Weighted clusters for the transverse-field Ising ferromagnet on the maple-leaf lattice, J = (−1, −1, −1), h = 3.5

Spins 1/2 with Pauli matrices X, Y, Z sit on the infinite maple-leaf lattice (3⁴.6). Its 2D cell has six sites (A1 to A6), and A4(0,−1) is A4 shifted by (0,−1) cells. Each cell's 15 bonds form three symmetry classes:
class 1, J₁ = −1: A1–A2, A1–A5, A2–A5, A3–A4, A3–A6, A4–A6 (making triangles)
class 2, J₂ = −1: A1–A4(0,−1), A2–A6, A3–A5(−1,0) (making dimers)
class 3, J₃ = −1: A1–A3(1,0), A1–A6(0,−1), A2–A3, A2–A4(0,−1), A4–A5(−1,0), A5–A6 (making hexagons)
H = Σ J ZᵢZⱼ − h Σ Xᵢ counts each bond once, with h = 3.5. Bound the ground-state energy per site, e.

Bounds are rounded outwards (lower ones down, upper ones up). Gaps and percentages come from the printed numbers.

Let z₁, z₂, z₃ be the means of ⟨ZZ⟩ over each class and x that of ⟨X⟩ over the sites. Then e = −z₁ − 0.5 z₂ − z₃ − 3.5 x. A site's X term anticommutes with its half of its bonds, of norm 2.5. Their squares add, so e ≥ −√(3.5² + 2.5²) ≥ −4.3012.

Any state bounds e from above. These repeat a unit along the given cell vectors, perhaps with commuting or disjoint gates on top, so that interval arithmetic can evaluate them on the infinite lattice.
optimized unit | repeated by | e ≤
six unentangled spins | (1,0) (0,1) | −3.725 + 10⁻⁶
six spins with 15 commuting gates exp(−iθSᶻSᶻ), one a bond, in local axes | (1,0) (0,1) | −3.7690
one 16-site and one 8-site cluster | (2,0) (1,2) | −3.7577
one 12-site cluster joined by two 4-site gates | (1,2) (1,0) | −3.7734

For Anderson's cluster bound, spread one cell's total couplings, −6 for z₁, −3 for z₂, −6 for z₃ and −21 for x, over the matching terms in a cluster, to make an operator W. Averaged over its symmetry copies, ⟨W⟩ = 6e in the ground state, so e ≥ λ/6 for its lowest eigenvalue λ. The weights can be tuned, and other terms added with weights that cancel over equivalent places, since neither changes that average. These are six of 47 clusters tried with tuned weights, each the best trade-off of bound and simplicity in its size range, except IV, picked as a weaker contrast:
I, A1 with four of its five neighbours: A1, A3(1,0), A5, A6(0,−1), A4(0,−1)
II, A1 with its five neighbours and one further site: A1, A3(1,0), A5, A2, A4(0,−1), A6(0,−1), A6
III, a class-1 triangle with its six neighbours: A1, A2, A5, A6, A3(1,0), A4(0,−1), A3, A4(1,0), A6(0,−1)
IV, a class-3 hexagon with three of its twelve neighbours: A1, A3(1,0), A2(1,0), A4(1,−1), A5(0,−1), A6(0,−1), A5, A6(1,0), A4(1,0)
V, A1 with its five neighbours and five further sites: A1, A3(1,0), A5, A2, A4(0,−1), A6(0,−1), A4(1,0), A6(1,0), A2(1,0), A6, A3
VI, a class-1 triangle with its six neighbours and three further sites: A1, A2, A5, A6, A3(1,0), A4(0,−1), A3, A4(1,0), A6(0,−1), A4, A3(0,−1), A6(1,0)

The table has certified lower bounds on e, with the number of free weights in brackets. The gap is from a row's best bound to the best trial state's energy, relative to that energy's magnitude, 3.7734.
cluster | sites | bonds by class | equal weights | tuned weights | added pair terms | added three-site terms | gap | seconds
I | 5 | 2+2+2 | −4.0148 | −3.9240 (7) | −3.9225 (13) | −3.9223 (20) | 3.9% | 0.2
II | 7 | 4+3+4 | −3.9465 | −3.8617 (14) | −3.8554 (42) | −3.8550 (148) | 2.2% | 2
III | 9 | 6+3+6 | −3.9227 | −3.8346 (4) | −3.8321 (8) | −3.8321 (22) | 1.6% | 0.8
IV | 9 | 4+2+7 | −4.0009 | −3.8558 (18) | −3.8336 (74) | not run | 1.6% | 7
V | 11 | 8+4+7 | −3.9077 | −3.8209 (26) | −3.8147 (118) | not run | 1.1% | 45
VI | 12 | 12+3+6 | −3.9467 | −3.8193 (7) | −3.8145 (21) | not run | 1.1% | 14
On VI, tuned weights close 74% of the gap from −3.9467 and added pair terms 2.8%.

Number the sites of VI from 1 to 12. Each row's terms share its weight evenly.
for | terms | equal weight | mean in a ground state of that W | tuned weight
z₁ | 1–2, 1–3, 2–3 | −1.5 | 0.577 | −4.5
z₁ | 4–7, 5–8, 6–9 | −1.5 | 0.425 | −0.5
z₁ | 4–10, 5–12, 6–11 | −1.5 | 0.276 | −0.9
z₁ | 7–10, 8–12, 9–11 | −1.5 | 0.259 | −0.1
z₂ | 1–6, 2–4, 3–5 | −3 | 0.571 | −3
z₃ | 1–5, 2–6, 3–4 | −3 | 0.554 | −3.2
z₃ | 1–9, 2–7, 3–8 | −3 | 0.480 | −2.8
x | 1, 2, 3 | −5.25 | 0.645 | −13.7
x | 4, 5, 6 | −5.25 | 0.730 | −5.1
x | 7, 8, 9 | −5.25 | 0.836 | −1.8
x | 10, 11, 12 | −5.25 | 0.944 | −0.4
Equal weights let x be 0.645 on site 1 but 0.944 on the equivalent site 10. Tuning gives these two terms the weights −4.6 and −0.13, and both means become 0.811 in a mixture of the tuned W's lowest states. With these rounded weights, interval Cholesky factorization proves W ≥ −22.9159, so e ≥ −3.8194. The table's −3.8193 comes from a separate certificate, with the weights tuned to seven decimals.

That optimum still tells apart operators that the lattice makes equivalent. Added terms equalize the set below, the best of up to four tried, using three of the 14 further free weights.
added terms | mean beforehand | weight
Y₁Y₂, Y₁Y₃, Y₂Y₃ | −0.111 | −0.7
Y₅Y₈, Y₆Y₉, Y₄Y₇ | −0.096 | 1.2
Y₅Y₁₂, Y₄Y₁₀, Y₆Y₁₁ | −0.122 | −0.7
Y₇Y₁₀, Y₈Y₁₂, Y₉Y₁₁ | −0.103 | 0.2
The eleven earlier weights are now −5.6, 1.4, −2, 0.2, −3, −3, −3, −15.2, −4.4, −0.6, −0.8. With this rounding, W ≥ −22.8986, so e ≥ −3.8165, a gain of 0.0029. The table's −3.8145 comes from a separate certificate, with all 21 free weights tuned to seven decimals.

The best lower bound is the table's entry for VI with added pair terms, whose certificate isn't printed. So −3.8145 ≤ e ≤ −3.7734, which is 0.0484 to 0.0895 below the unentangled state's −3.725. Quantum Monte Carlo on 864 sites at temperature 1/10 gives an uncertified −3.7786 ± 0.0013, 87% of the way from the lower bound to the upper.
uncertified mean | optimum of cluster VI | best trial state | difference × coefficient in e
z₁ | 0.3922 | 0.4470 | −0.0548
z₂ | 0.3934 | 0.4463 | −0.0265
z₃ | 0.3917 | 0.4302 | −0.0385
x | 0.8096 | 0.7637 | 0.1607
The last column adds up to 0.0409, which differs from cluster VI's gap of 0.0411 owing to rounding.

Retuning cluster V, without added terms, at other values of h gives these bounds, beside its uncertified means:
h | e ≥ | z₁ | z₂ | z₃ | x
0.5 | −2.5251 | 0.99 | 0.99 | 0.99 | 0.10
1.5 | −2.7268 | 0.91 | 0.91 | 0.91 | 0.30
2.5 | −3.1428 | 0.72 | 0.72 | 0.72 | 0.54
4.5 | −4.7008 | 0.22 | 0.22 | 0.21 | 0.93
5.5 | −5.6480 | 0.15 | 0.15 | 0.14 | 0.96
7.5 | −7.5986 | 0.09 | 0.09 | 0.09 | 0.98
Used as a trial state at another h, the original ground state has energy e + (−x)(h − 3.5), which can't be below that row's bound. Since e ≤ −3.7734, h = 4.5 gives x ≤ (−4.7008 + 3.7734)/(−1) ≤ 0.928 and h = 2.5 gives x ≥ (−3.1428 + 3.7734)/1 ≥ 0.630.